Three Coulomb attractions of strengths 2, 4 and 1 between masses 1, 4 and ∞

In the 3D continuum (ħ = 1), three particles with masses 1, 4 and ∞ have
H = p₁²/2 + p₂²/8 − 2/r₁₂ − 4/r₁₃ − 1/r₂₃.
E is the bottom of the spectrum, with particle 3 fixed.

Final and intermediate bounds are rounded outwards (lower ones down, upper ones up), with their coefficients rounded in the safe direction. Gaps come from the printed bounds.

1. Pairs. If the momentum k is conjugate to a separation r, then ak² − g/r is a hydrogen atom, so at least −g²/(4a). A sum of such terms is at least the sum of their minima. If each particle splits its kinetic energy equally among its pairs, they get a = 5/16, 1/4, 1/16, and E ≥ −(4/(5/16) + 16/(1/4) + 1/(1/16))/4 = −23.2.

2. Better shares. Each of these momenta is conjugate to its pair's separation, and is squared using p₃ as a name for −p₁ − p₂:
k₁₂ = 0.6p₁ − 0.4p₂, k₁₂² = 0.6p₁² + 0.4p₂² − 0.24p₃²
k₁₃ = 0.9p₁ − p₃/10, k₁₃² = 0.9p₁² − 0.09p₂² + p₃²/10
k₂₃ = 0.8p₂ − p₃/5, k₂₃² = −0.16p₁² + 0.8p₂² + p₃²/5
The kinetic energy is at least 0.24k₁₂² + 0.41k₁₃² + 0.0823k₂₃², term by term:
p₁²: 0.6·0.24 + 0.9·0.41 − 0.16·0.0823 ≤ 1/2
p₂²: 0.4·0.24 − 0.09·0.41 + 0.8·0.0823 ≤ 1/8
p₃²: −0.24·0.24 + 0.1·0.41 + 0.2·0.0823 ≤ 0
So E ≥ −(4/0.24 + 16/0.41 + 1/0.0823)/4 ≥ −16.97.

3. Local energy. The positive ψ = exp(−1.6r₁₂ − 4r₁₃ − 4r₂₃) cancels every 1/r, and by Barta's inequality E is at least the least value of
Hψ/ψ = −1.6 − 8 − 2 − 6.4·cos θ₁ − 1.6·cos θ₂,
where θᵢ is the triangle's angle at i. The cosine terms are largest on a line with particle 3 in the middle, where they give 6.4 + 1.6 = 8. So E ≥ −19.6.

4. A trial state. Any state's mean energy bounds E from above. Put r₁₂ = x + y, r₁₃ = x + z, r₂₃ = y + z, with volume r₁₂r₁₃r₂₃ dx dy dz. For the weight exp(−αx − βy − γz), let Π = αβγ. In units of 1/Π³, the overlap (the integral of 1) is 2(α + β + γ)(αβ + αγ + βγ) − 4Π, and the integral of 1/r₁₂ is 2α²β² + (α + β + γ)Π. By parts, ψ = e^(−F) has ⟨p²⟩ = ⟨∇²F⟩/2. Take ψ = exp(−r₁₂/2 − 2r₁₃ − 5r₂₃/2).
ψ² has (α, β, γ) = (5, 6, 9), Π = 270 and overlap 2·20·129 − 4·270 = 4080. 1/r₁₂ gives 2·30² + 5400 = 7200, 1/r₁₃ gives 2·45² + 5400 = 9450 and 1/r₂₃ gives 2·54² + 5400 = 11232.
Then p₁² gives (1/2)·7200 + 2·9450 = 22500 and p₂² gives (1/2)·7200 + (5/2)·11232 = 31680. The kinetic energy is (1/2)·22500 + (1/8)·31680 = 15210 and the net attraction is 2·7200 + 4·9450 + 11232 = 63432.
Multiplying the exponents by λ gives ⟨H⟩ ≤ 3.7280λ² − 15.547λ. At λ ≈ 2.085, E ≤ −15.547²/(4·3.7280) ≤ −16.20.

Result: −16.97 ≤ E ≤ −16.20. Relative to the trial state's total binding, 16.20, the gaps are 43.2% (equal shares), 4.8% (tuned shares) and 21.0% (local energy). A large basis gives −16.29 (uncertified), 0.68 above the lower bound and 0.09 below the upper.

In the trial state at λ = 2.085, ⟨p₁²⟩ ≈ 23.974, ⟨p₂²⟩ ≈ 33.755 and ⟨p₃²⟩ ≈ 50.057. The pair terms of step 2 then average:
12: 0.24·15.873 − 2·3.6794 ≈ −3.55, against the minimum −4.17
13: 0.41·23.544 − 4·4.8292 ≈ −9.66, against the minimum −9.76
23: 0.0823·33.180 − 5.7399 ≈ −3.01, against the minimum −3.04

Second case. Three particles with masses 1, 4 and ∞ have
H = p₁²/2 + p₂²/8 − 3/r₁₂ − 1/r₁₃ − 4/r₂₃.

1. Pairs. If each particle splits its kinetic energy equally among its pairs, they get a = 5/16, 1/4, 1/16, and E ≥ −(9/(5/16) + 1/(1/4) + 16/(1/16))/4 = −72.2.

2. Better shares. Each of these momenta is conjugate to its pair's separation, and is squared using p₃ as a name for −p₁ − p₂:
k₁₂ = 0.95p₁ − p₂/20, k₁₂² = 0.95p₁² + p₂²/20 − 0.0475p₃²
k₁₃ = p₁, k₁₃² = p₁²
k₂₃ = 0.85p₂ − 0.15p₃, k₂₃² = −0.1275p₁² + 0.85p₂² + 0.15p₃²
The kinetic energy is at least 0.392k₁₂² + 0.143k₁₃² + 0.124k₂₃², term by term:
p₁²: 0.95·0.392 + 0.143 − 0.1275·0.124 ≤ 1/2
p₂²: 0.05·0.392 + 0.85·0.124 = 1/8
p₃²: −0.0475·0.392 + 0.15·0.124 ≤ 0
So E ≥ −(9/0.392 + 1/0.143 + 16/0.124)/4 ≥ −39.75.

3. Local energy. The positive ψ = exp(−2.4r₁₂ − r₁₃ − 16r₂₃) cancels every 1/r, and by Barta's inequality E is at least the least value of
Hψ/ψ = −3.6 − 1/2 − 32 − 2.4·cos θ₁ − 9.6·cos θ₂,
where θᵢ is the triangle's angle at i. The cosine terms are largest on a line with particle 3 in the middle, where they give 9.6 + 2.4 = 12. So E ≥ −48.1.

4. A trial state. Take ψ = exp(−r₁₂/2 − r₁₃ − 13r₂₃/2).
ψ² has (α, β, γ) = (3, 14, 15), Π = 630 and overlap 2·32·297 − 4·630 = 16488. 1/r₁₂ gives 2·42² + 20160 = 23688, 1/r₁₃ gives 2·45² + 20160 = 24210 and 1/r₂₃ gives 2·210² + 20160 = 108360.
Then p₁² gives (1/2)·23688 + 24210 = 36054 and p₂² gives (1/2)·23688 + (13/2)·108360 = 716184. The kinetic energy is (1/2)·36054 + (1/8)·716184 = 107550 and the net attraction is 3·23688 + 24210 + 4·108360 = 528714.
Multiplying the exponents by λ gives ⟨H⟩ ≤ 6.5230λ² − 32.066λ. At λ ≈ 2.458, E ≤ −32.066²/(4·6.5230) ≤ −39.40.

Result: −39.75 ≤ E ≤ −39.40. Relative to the trial state's total binding, 39.40, the gaps are 83.2% (equal shares), 0.89% (tuned shares) and 22.1% (local energy). A large basis gives −39.50 (uncertified).

In the trial state at λ = 2.458, ⟨p₁²⟩ ≈ 13.211, ⟨p₂²⟩ ≈ 262.43 and ⟨p₃²⟩ ≈ 266.97. The pair terms of step 2 then average:
12: 0.392·12.991 − 3·3.5314 ≈ −5.50, against the minimum −5.74
13: 0.143·13.211 − 3.6092 ≈ −1.72, against the minimum −1.75
23: 0.124·261.43 − 4·16.154 ≈ −32.20, against the minimum −32.26